Coupled CH₃ tops in 2,2-dimethyloxirane

In 2,2-dimethyloxirane (SMILES CC1(C)CO1), top 1 is a CH₃ on C and top 2 a CH₃ on C. Let φᵢ be top i's angle from the potential's minimum, right-handed about the bond that points out to it. With pᵢ = −i∂/∂φᵢ, yᵢ = 1 − cos 3φᵢ and sᵢ = sin 3φᵢ, the model on the torus is, in cm⁻¹,

H = 5.45p₁² + 5.45p₂² − 0.16p₁p₂ + 483y₁ + 483y₂ + 60y₁y₂ − 68s₁s₂.

The potential was fitted to MP2/def2-TZVP energies of relaxed structures (rms error 10 cm⁻¹), and the kinetic terms come from the moments of inertia; the rounded numbers define H. Each pᵢ is conserved modulo 3. Let E(σ₁,σ₂) be the lowest level with pᵢ ≡ σᵢ, and bound E(0,0), E(1,0), E(1,1) and E(1,−1) well enough to order them. All claims are about this model, not about experiment.

Bounds, including derived ones and the separated tops' levels, are rounded outwards (lower ones down, upper ones up), unless marked ≈. The percentage comes from the printed numbers.

First separate the tops, using −0.16p₁p₂ ≥ −0.08(p₁² + p₂²), 60y₁y₂ ≥ 0 and −68s₁s₂ ≥ −34(s₁² + s₂²). Then H ≥ h₁ + h₂, with h₁ = 5.37p₁² + 483y₁ − 34s₁² and h₂ the same for top 2. Plane waves with a bounded tail give their two lowest levels from below: h₁ has 98.378 and 291.052 for σ = 0, and 98.379 and 291.05 for σ = ±1. The sum of the two tops' lowest levels bounds a sector's lowest level. The smaller sum with one top excited, β, bounds its next level.

sector | separable bound | β
(0,0) | 196.756 | 389.43
(1,0) | 196.757 | 389.428
(1,1) | 196.758 | 389.429
(1,−1) | 196.758 | 389.429

Against the upper bound E(0,0) ≤ 211.805497 found below, this is 15.0 too low (7.1% of E(0,0), in 300 ms), whereas the product state closest to the last Ritz vector below gives E(0,0) ≤ 212.12, 0.31 higher. Switching on one coupling at a time (uncertified), −0.16p₁p₂ moves the level by −0.0055 and leaves a slack of 1.5; 60y₁y₂ moves the level by 0.76 and leaves a slack of 0.76; −68s₁s₂ moves the level by −0.40 and leaves a slack of 13.

In waves with pᵢ = σᵢ + 3kᵢ, the diagonal is the kinetic energy plus 1026, and the elements for a step in (p₁, p₂) are −271.5 for ±(3, 0), −271.5 for ±(0, 3), 32 for ±(3, 3) and −2 for ±(3, −3). Keep |kᵢ| ≤ M. The Ritz vector's mean and variance, evaluated exactly, go into Temple's inequality with β. In the table it first beats the separable bound at M = 3, where it is 212.937 − 1195.7/(389.43 − 212.937) ≈ 206.16 for E(0,0). Differences between sectors are taken before the levels' bounds are rounded.

M | E(0,0) | E(1,0) − E(0,0) | E(1,1) − E(1,−1) | time
1 | [−745, 336] | [−1170, 1084] | [−1283, 1288] | 6 ms
2 | [159, 228] | [−71, 70] | [−77, 77] | 10 ms
3 | [206.1, 213.0] | [−8, 8] | [−9, 9] | 30 ms
4 | [211.50, 211.85] | [−0.43, 0.36] | [−0.6, 0.6] | 40 ms
5 | [211.7978, 211.8063] | [−0.012, 0.009] | [−0.017, 0.017] | 60 ms
6 | [211.80539, 211.80551] | [−0.00015, 0.00016] | [−0.00027, 0.00027] | 80 ms
7 | [211.805495, 211.805497] | [3.56×10⁻⁵, 3.82×10⁻⁵] | [−2.5×10⁻⁶, 2.5×10⁻⁶] | 100 ms
8 | [211.805496, 211.805497] | [3.7247×10⁻⁵, 3.7261×10⁻⁵] | [−1.4×10⁻⁸, 1.4×10⁻⁸] | 200 ms
9 | [211.805496, 211.805497] | [3.7255×10⁻⁵, 3.7256×10⁻⁵] | [−5.6×10⁻¹¹, 4.3×10⁻¹¹] | 200 ms
10 | [211.805496, 211.805497] | [3.7255×10⁻⁵, 3.7256×10⁻⁵] | [−6.77×10⁻¹², −6.52×10⁻¹²] | 300 ms
11 | [211.805496, 211.805497] | [3.7255×10⁻⁵, 3.7256×10⁻⁵] | [−6.6458×10⁻¹², −6.6453×10⁻¹²] | 300 ms

The sign of E(1,0) − E(0,0) is fixed at M = 7 and the sign of E(1,1) − E(1,−1) is fixed at M = 10. The last row's bounds also put E(1,1) − E(1,0) in [3.7255×10⁻⁵, 3.7256×10⁻⁵], so the order in 2,2-dimethyloxirane is E(0,0) < E(1,0) < E(1,1) < E(1,−1). The splitting E(1,0) − E(0,0) is 1.1168 to 1.1170 MHz. For independent tops the splittings would add; here the mean of E(1,±1) departs from that by an amount in [1.48×10⁻¹¹, 1.49×10⁻¹¹]. Alone, and uncertified, −0.16p₁p₂ would make E(1,1) − E(1,−1) equal to −6.5×10⁻¹², and −68s₁s₂ to 2.1×10⁻¹³.

Gaps and ratios use the printed bounds unless stated. Intermediate decimals and uncertified values are each rounded from full precision. The conclusions use the row M = 11.